Temple's inequality by Wick ordering in two dimensions

(a) A particle in two dimensions has H = −∇² + V with V = x⁴/10 + x²y²/10 + y² (ħ²/2m = 1). E₀ is its lowest energy. Enclose E₀ from the mean and variance of H in a Gaussian.
(b) As in (a), with V = x⁴/10 + x²y²/10 + 4x² + y².

Bounds are rounded outwards (lower ones down, upper ones up), and energy variances are rounded up. Gaps and percentages come from the rounded numbers as printed.

(a) The ground state is unchanged by every reversal of coordinates that keeps V; let E₁ be the next such level. With V₀ = 4x²/9 + y²,
  V − V₀ = (1/10)(x² − 20/9)² + x²y²/10 − 40/81
V₀'s first such excited state is the one that grows as x² times its Gaussian, at 2/3 + 1 + 4/3 + 4/3 = 13/3, so E₁ ≥ 13/3 − 40/81 > 19/5 = ρ. If E₁ ≥ ρ, then (H − E₀)(H − ρ) ≥ 0, so a state of mean energy η < ρ and variance σ² gives Temple's bounds η − σ²/(ρ − η) ≤ E₀ ≤ η.

If a Gaussian φ² gives x the variance α, the Wick powers :x²: = x² − α, :x³: = x³ − 3αx and :x⁴: = x⁴ − 6αx² + 3α² are orthogonal, with ⟨(:xⁿ:)²⟩ = n!αⁿ. Mixed powers are their products. In them, the constant term of Hφ/φ is η and the rest gives σ².

Take φ = e^(−x²/2 − y²/2), with variances (1/2, 1/2). Then
  Hφ/φ = x⁴/10 + x²y²/10 − x² + 2
    = (1/10):x⁴: + (1/10):x²y²: − (13/20):x²: + (1/20):y²: + 8/5
  σ² = (1/10)²(3/2) + (1/10)²(1/4) + (13/20)²(1/2) + (1/20)²(1/2) ≤ 0.23
with 92% of that from :x²:. So η = 8/5 and E₀ ≥ 8/5 − 0.23/(19/5 − 8/5) = 329/220 > 1.4954.

Take φ = e^(−3x²/8 − y²/2), with variances (2/3, 1/2). Then
  Hφ/φ = x⁴/10 + x²y²/10 − 9x²/16 + 7/4
    = (1/10):x⁴: + (1/10):x²y²: − (9/80):x²: + (1/15):y²: + 37/24
  σ² = (1/10)²(128/27) + (1/10)²(4/9) + (9/80)²(8/9) + (1/15)²(1/2) ≤ 0.0654
with 72% of that from :x⁴:. So η = 37/24 and E₀ ≥ 37/24 − 0.0654/(19/5 − 37/24) > 1.5127.

So 1.5127 ≤ E₀ ≤ 1.5417, a gap of 1.9% of the zero-point energy. Numerically (uncertified) E₀ ≈ 1.52908. On the same scale the lower bounds 1.4954 and 1.5127 miss it by 2.2% and 1.1%, and the upper bounds 1.6000 and 1.5417 by 4.6% and 0.83%.

(b) With V₀ = 4x² + y²,
  V − V₀ = x⁴/10 + x²y²/10
V₀'s first such excited state is the one that grows as y² times its Gaussian, at 2 + 1 + 2 + 2 = 7, so E₁ ≥ 7 = ρ.

Take φ = e^(−x² − y²/2), with variances (1/4, 1/2). Then
  Hφ/φ = x⁴/10 + x²y²/10 + 3
    = (1/10):x⁴: + (1/10):x²y²: + (1/5):x²: + (1/40):y²: + 97/32
  σ² = (1/10)²(3/32) + (1/10)²(1/16) + (1/5)²(1/8) + (1/40)²(1/2) ≤ 0.00688
with 73% of that from :x²:. So η = 97/32 and E₀ ≥ 97/32 − 0.00688/(7 − 97/32) > 3.02951.

So 3.02951 ≤ E₀ ≤ 3.03125, a gap of 0.057% of the zero-point energy. Numerically (uncertified) E₀ ≈ 3.030481. On the same scale the lower bound misses it by 0.032%, and the upper by 0.025%.